A ladder of bounds on the lowest ¹Σ⁺, ³Σ⁺ and ³Π levels of BeLiHe⁷⁺ (line with spacings R and 3R/2, R = 0.8 bohr)

Two electrons move in the continuum around fixed nuclei: He, Be and Li lie on a line in that order, with spacings R and 3R/2, where R = 0.8. In atomic units Ĥ = h₁ + h₂ + 1/r₁₂, with h = −∇²/2 − 2/r_He − 4/r_Be − 3/r_Li. Energies omit the nuclear repulsion, 8/0.8 + 12/1.2 + 6/2 = 23. The point group is C∞v, of whose rotations about the z axis only multiples of 45° are used to sort the states. In each of the sectors ¹Σ⁺ (totally symmetric), ³Σ⁺ and ³Π (transforming like x), the levels are E₀ ≤ E₁ ≤ …, with each multiplet counted once. Enclose E₀.

Bounds are rounded outwards (lower ones and ρ down, upper ones up). Percentage gaps come from the printed numbers.

The simplest bound unites the centres. With the hydrogen-like g_A = −∇²/2 − 9/r_A, h = (2/9)g_He + (4/9)g_Be + (1/3)g_Li, so dropping the repulsion and filling each g's shells gives at least −81 for singlets (1s²) and −50.625 for triplets (1s 2s). The states of h below −3.02 are counted by the eigenvalues above 1 of its Birman–Schwinger kernel. Expanding that in 1518 Sturmians, with a bound on the rest, shows that eigenvalue number 16 is at most 0.947, so there are only 15: 7×σ + 3×π + δ. Gaussian orbitals |i⟩ approximate those, and 3×σ + 2×π more, marked °, allow for correlation. Bounds on their residuals prove h ≥ Σ eᵢ|i⟩⟨i| − 3.02(1 − P), where P projects on all 22. These are the main ones used below, with their radius about the centre of charge, their mean inverse distance from each kind of centre (which shows where they sit) and their e:

orbital | √⟨r²⟩ | ⟨1/r_He⟩ | ⟨1/r_Be⟩ | ⟨1/r_Li⟩ | e
1σ | 0.499 | 1.31 | 3.96 | 0.84 | −13.042
2σ | 1.02 | 0.66 | 1.00 | 2.86 | −8.889
3σ | 1.13 | 2.32 | 1.47 | 0.78 | −7.114
1π | 1.03 | 0.91 | 1.27 | 0.78 | −5.880
4σ | 1.3 | 0.73 | 1.22 | 1.04 | −4.950
2π | 1.4 | 0.74 | 0.81 | 0.90 | −4.202
5σ | 1.7 | 0.64 | 0.77 | 0.94 | −3.954
3π | 2.1 | 0.60 | 0.72 | 0.52 | −3.196
4π° | 1.5 | 0.75 | 0.96 | 1.16 | −1.872

¹Σ⁺ has 10·11/2 (σ⊗σ) + 5·6/2 (π⊗π) + 1·2/2 (δ⊗δ) = 71 configurations. ³Σ⁺ has 10·9/2 (σ⊗σ) + 5·4/2 (π⊗π) = 55 configurations. ³Π has 10·5 (σ⊗π) + 5·1 (π⊗δ) = 55 configurations. Without repulsion a configuration has its bare energy, the sum of its e. A state with an electron outside P is only known to lie above −13.042 − 3.02 = −16.062, a ceiling on every bound from these orbitals. Bazley's projection restores part of the repulsion: by Cauchy–Schwarz, 1/r₁₂ is at least the operator that is (Q r₁₂ Q)⁻¹ on a set Q of configurations and 0 elsewhere, so that replacement lowers every level.

Alone in Q, a configuration is lifted by 1/⟨r₁₂⟩, which is less than its true ⟨1/r₁₂⟩, while the others stay at their bare energies. The lowest few are:

sector | configuration | bare | ⟨r₁₂⟩ | bare + 1/⟨r₁₂⟩ | ⟨1/r₁₂⟩
¹Σ⁺ | (1σ)² | −13.042 − 13.042 = −26.084 | 0.5537 | −24.28 | 2.47
¹Σ⁺ | 1σ 2σ | −13.042 − 8.889 = −21.931 | 1.189 | −21.09 | 1.03
¹Σ⁺ | 1σ 3σ | −13.042 − 7.114 = −20.156 | 0.9479 | −19.10 | 1.47
¹Σ⁺ | 1σ 4σ | −13.042 − 4.950 = −17.992 | 1.249 | −17.19 | 1.13
³Σ⁺ | 1σ 2σ | −13.042 − 8.889 = −21.931 | 1.255 | −21.13 | 0.891
³Σ⁺ | 1σ 3σ | −13.042 − 7.114 = −20.156 | 1.043 | −19.20 | 1.11
³Σ⁺ | 1σ 4σ | −13.042 − 4.950 = −17.992 | 1.278 | −17.21 | 0.921
³Σ⁺ | 1σ 5σ | −13.042 − 3.954 = −16.996 | 1.778 | −16.43 | 0.703
³Π | 1σ 1π | −13.042 − 5.880 = −18.922 | 1.080 | −18.00 | 1.09
³Π | 1σ 2π | −13.042 − 4.202 = −17.244 | 1.478 | −16.57 | 0.787
³Π | 1σ 3π | −13.042 − 3.196 = −16.238 | 1.944 | −15.72 | 0.656
³Π | 1σ 4π° | −13.042 − 1.872 = −14.914 | 1.448 | −14.22 | 0.897

With Q made of all configurations of the lowest orbitals (7.6 s in all), each sector's first two levels are bounded as follows:

orbitals | size of Q in ¹Σ⁺ | E₀ ≥ | E₁ ≥ | size of Q in ³Σ⁺ | E₀ ≥ | E₁ ≥ | size of Q in ³Π | E₀ ≥ | E₁ ≥
1 | 1 | −24.279 | −21.931 | 0 | −21.931 | −20.156 | 0 | −18.922 | −17.244
2 | 3 | −24.260 | −21.060 | 1 | −21.135 | −20.156 | 0 | −18.922 | −17.244
3 | 6 | −24.208 | −21.053 | 3 | −21.116 | −19.186 | 0 | −18.922 | −17.244
5 | 7 | −24.199 | −21.053 | 3 | −21.116 | −19.186 | 3 | −17.991 | −17.244
8 | 13 | −24.157 | −21.036 | 7 | −21.110 | −19.177 | 8 | −17.977 | −16.557
15 | 35 | −24.136 | −21.009 | 24 | −21.089 | −19.149 | 24 | −17.944 | −16.554
18 | 47 | −24.097 | −20.997 | 34 | −21.087 | −19.143 | 36 | −17.940 | −16.518
22 | 71 | −23.982 | −20.980 | 55 | −21.075 | −19.105 | 55 | −17.900 | −16.512

For a normalized ψ of K symmetrized correlated Gaussians, λ = ⟨Ĥ⟩ is an upper bound and r = (Ĥ − λ)ψ is the residual. If λ < ρ ≤ E₁, then (Ĥ − E₀)(Ĥ − ρ) ≥ 0, which gives Temple's E₀ ≥ λ − ‖r‖²/(ρ − λ). Even with half its kinetic energy, h is certified to stay above −23. So with T the electrons' kinetic energy and any s > 0, Ĥ + c ≥ (T + s)/2 for c = 46 + s/2. Dividing the product by Ĥ + c discounts the residual's short wavelengths, and gives the weighted bound E₀ ≥ λ − μ(ρ + c)/(ρ − λ) for a certified μ ≥ 2⟨r|(T + s)⁻¹|r⟩. Both norms are rounded up far enough to cover the rounding of λ.

¹Σ⁺ has ρ = −20.98, s = 10 and c = 51:

K | λ | ‖r‖² | μ | Temple's bound | weighted bound | seconds
4 | −23.572 | 82.6 | 0.324 | −55.5 | −27.325 | 0.09
8 | −23.700 | 43.2 | 0.112 | −39.6 | −24.937 | 0.2
16 | −23.753 | 27.1 | 0.0329 | −33.53 | −24.110 | 0.4
32 | −23.7655 | 17.3 | 0.00614 | −29.98 | −23.8317 | 1.2
64 | −23.76784 | 7.22 | 0.000846 | −26.36 | −23.77695 | 2.2
128 | −23.768151 | 2.72 | 6.40×10⁻⁵ | −24.744 | −23.768841 | 6.1
256 | −23.7681732 | 1.28 | 6.77×10⁻⁶ | −24.228 | −23.7682461 | 23

In the last row ρ − λ = 2.7881732, so the weighted bound subtracts 6.77×10⁻⁶·30.02/2.7881732 ≤ 0.0000729.

³Σ⁺ has ρ = −19.105, s = 10 and c = 51:

K | λ | ‖r‖² | μ | Temple's bound | weighted bound | seconds
4 | −20.771 | 75.1 | 0.440 | −65.9 | −29.195 | 0.05
8 | −20.953 | 50.3 | 0.139 | −48.2 | −23.353 | 0.1
16 | −21.032 | 32.8 | 0.0482 | −38.1 | −21.830 | 0.2
32 | −21.051 | 17.5 | 0.00882 | −30.05 | −21.196 | 0.6
64 | −21.0550 | 6.46 | 0.00119 | −24.37 | −21.0745 | 1.5
128 | −21.05547 | 2.87 | 0.000110 | −22.53 | −21.05727 | 5.1
256 | −21.055512 | 1.02 | 1.19×10⁻⁵ | −21.579 | −21.055707 | 20

In the last row ρ − λ = 1.950512, so the weighted bound subtracts 1.19×10⁻⁵·31.895/1.950512 ≤ 0.000195.

³Π has ρ = −16.512, s = 10 and c = 51 (its Gaussians also reach ³Φ, which Bazley's bound puts above −16.062):

K | λ | ‖r‖² | μ | Temple's bound | weighted bound | seconds
4 | −17.682 | 50.1 | 0.225 | −60.6 | −24.315 | 0.08
8 | −17.807 | 33.7 | 0.0942 | −43.9 | −20.316 | 0.2
16 | −17.853 | 18.0 | 0.0281 | −31.3 | −18.576 | 0.4
32 | −17.866 | 12.8 | 0.00591 | −27.32 | −18.017 | 1.0
64 | −17.8689 | 4.95 | 0.000955 | −21.52 | −17.8932 | 2.7
128 | −17.86924 | 2.14 | 0.000185 | −19.45 | −17.87395 | 9.1
256 | −17.86929 | 1.88 | 4.62×10⁻⁵ | −19.26 | −17.87047 | 35

In the last row ρ − λ = 1.35729, so the weighted bound subtracts 4.62×10⁻⁵·34.488/1.35729 ≤ 0.00118.

Here are the lower bounds together. In brackets is each one's gap to the best upper bound, relative to the ionization energy (the ion's ground energy, from a separate trial function, less this level's upper bound: −13.039 + 23.768 = 10.729 for ¹Σ⁺, −13.039 + 21.055 = 8.016 for ³Σ⁺, −13.039 + 17.869 = 4.830 for ³Π).

method | ¹Σ⁺ | ³Σ⁺ | ³Π
united centres | −81 (533%) | −50.625 (369%) | −50.625 (678%)
bare | −26.084 (22%) | −21.931 (11%) | −18.922 (22%)
Bazley, one configuration | −24.279 (4.8%) | −21.135 (0.99%) | −17.997 (2.6%)
Bazley, 22 orbitals | −23.982 (2.0%) | −21.075 (0.24%) | −17.900 (0.64%)
Temple | −24.228 (4.3%) | −21.579 (6.5%) | −19.26 (29%)
weighted | −23.7682461 (0.00068%) | −21.055707 (0.0024%) | −17.87047 (0.024%)
E₀ ∈ | [−23.7682461, −23.7681732] | [−21.055707, −21.055512] | [−17.87047, −17.86929]

³Σ⁺ − ¹Σ⁺ is in [2.7124662, 2.7127341], and the first row whose bound on ³Σ⁺ proves that order is "bare". ³Π − ¹Σ⁺ is in [5.8977032, 5.8989561], and the first row whose bound on ³Π proves that order is "bare". Adding 23 for the centres puts ¹Σ⁺ above −0.769, at least 12.828 above separated ground-state Be²⁺ + Li³⁺ + He²⁺ (at most −(4 − 5/16)² ≤ −13.597, by a screened 1s² trial function). Adding 23 for the centres puts ³Σ⁺ above 1.944, at least 14.444 above separated ground-state Be³⁺ + Li²⁺ + He²⁺ (−8 − 9/2 = −12.5). The lowest triplet is ³Σ⁺, as the same methods give ³Π ≥ −17.87047 and at least −16.062 in every other sector. The last trial functions have these means, which are not bounds (Σ runs over the electrons, and equivalent centres are averaged):

state | kinetic energy | r₁₂ | 1/r₁₂ | Σ1/r_He | Σ1/r_Be | Σ1/r_Li
¹Σ⁺ | 13.583 | 0.634 | 2.147 | 2.627 | 7.266 | 1.727
³Σ⁺ | 12.838 | 1.30 | 0.855 | 1.942 | 4.892 | 3.766
³Π | 10.536 | 1.18 | 1.003 | 2.155 | 5.055 | 1.626